The mixture A₂B₂C in a two-dimensional trap, with Coulomb forces

Two bosons A of mass 2, two bosons B of mass 2 and one particle C of mass 1 move in ℝ², each with p²/2m + ½mx² (ħ = ω = 1). A pair at distance r has V = 2.25/r for AA, V = 0.75/r for AB, V = 0.75/r for AC, V = 0.25/r for BB and V = 0.25/r for BC. E is the ground-state energy.

Bounds, including those on the pairs' levels, are rounded outwards (lower ones down, upper ones up). The gap and its percentage come from the printed numbers.

The total mass is 4 + 4 + 1 = 9. Post's identity makes H − 1 a sum of pair terms ½wp² + ½kr² + V, with k = mm′/9 and w = (m + m′)²/(9mm′). Bazley's projection certifies their levels.
pair | number | k | w | √(wk) | first order | level ≥
AA | 1 | 4/9 | 4/9 | 0.4444 | 0.4444 + 3.9880 | 2.3454
AB | 4 | 4/9 | 4/9 | 0.4444 | 0.4444 + 1.3293 | 1.3161
AC | 2 | 2/9 | 1/2 | 0.3333 | 0.3333 + 1.0854 | 1.0292
BB | 1 | 4/9 | 4/9 | 0.4444 | 0.4444 + 0.4431 | 0.8113
BC | 2 | 2/9 | 1/2 | 0.3333 | 0.3333 + 0.3618 | 0.6288
So E ≥ 1 + 2.3454 + 4 × 1.3161 + 2 × 1.0292 + 0.8113 + 2 × 0.6288 = 12.7371.

The internal kinetic energy of A₂ and B₂ can be reshared, since any normalized mix of pᵢ − P/N, pⱼ − P′/N′ and two species' relative momentum is conjugate to r, with P and P′ their total momenta. A share s from N bosons of total mass M gives like pairs w = 4s/M, and n unlike pairs √w = Σ√(s(N − 1)²/Mn) + √((M + M′)²/9MM′n). A gives 0.47 (was 4/9) to AA, 0.42 (was 4/9) to AB and 0.11 (was 1/9) to AC; B gives 0.45 (was 4/9) to AB, 0.44 (was 4/9) to BB and 0.11 (was 1/9) to BC (1.1 s to optimize).
pair | w, rounded down | √(wk) | first order | level ≥
AA | 0.47 × 1 ≥ 0.47000 | 0.4570 | 0.4570 + 3.9327 | 2.3560
AB | [√(0.42 × 1/16) + √(0.45 × 1/16) + √(1/9)]² ≥ 0.43964 | 0.4420 | 0.4420 + 1.3330 | 1.3142
AC | [√(0.11 × 1/8) + √(25/72)]² ≥ 0.49916 | 0.3331 | 0.3331 + 1.0859 | 1.0290
BB | 0.44 × 1 ≥ 0.44000 | 0.4422 | 0.4422 + 0.4442 | 0.8096
BC | [√(0.11 × 1/8) + √(25/72)]² ≥ 0.49916 | 0.3331 | 0.3331 + 0.3620 | 0.6286
Now E ≥ 1 + 2.3560 + 4 × 1.3142 + 2 × 1.0290 + 0.8096 + 2 × 0.6286 = 12.7376.

From above take exp(−½Σar²), with a = −0.0002 for AA, 0.21 for AB, 0.078 for AC, 0.33 for BB and 0.17 for BC. A pair has ⟨r²⟩ = R and ⟨1/r⟩ = √(π/R), where R is its resistance in a network of conductances a. Modes within A have stiffness −2 × 0.0002 + 2 × 0.21 + 1 × 0.078 = 0.4976 and within B have stiffness 2 × 0.21 + 2 × 0.33 + 1 × 0.17 = 1.25. Energies are rounded up.
pair | R | (1/2)a(1/m + 1/m′) | (1/2)kR | ⟨V⟩ | all such pairs
AA | 2/0.4976 ≈ 4.019 | −0.0001 | 0.8932 | 1.9893 | 2.8824
AB | (1/2)/0.4976 + (1/2)/1.25 + 1/0.9469 ≈ 2.4609 | 0.1050 | 0.5469 | 0.8475 | 5.9976
AC | (1/2)/0.4976 + 1/0.3980 ≈ 3.517 | 0.0585 | 0.3908 | 0.7089 | 2.3164
BB | 2/1.25 ≈ 1.600 | 0.1650 | 0.3556 | 0.3504 | 0.8710
BC | (1/2)/1.25 + 1/0.47157 ≈ 2.5206 | 0.1275 | 0.2801 | 0.2792 | 1.3736
With the centre of mass, E ≤ 14.4410.

So 12.7376 ≤ E ≤ 14.4410. The gap 1.7034 is 22% of the trial state's Σ|⟨V⟩| = 7.71, and resharing gained little. Gaussians of the unrounded widths overshoot the reshared levels by totals of 0.5850 for AA, 0.6781 for AB, 0.2833 for AC, 0.0339 for BB and 0.0594 for BC, leaving 0.0637 for the trial state's extra kinetic energy and rounding.

Scaling every V gives:
V for AB | A's share to AB | Post | reshared | upper
0.15/r | 0.46 | 7.136 | 7.138 | 7.322
3/r | 0.44 | 25.634 | 25.635 | 32.603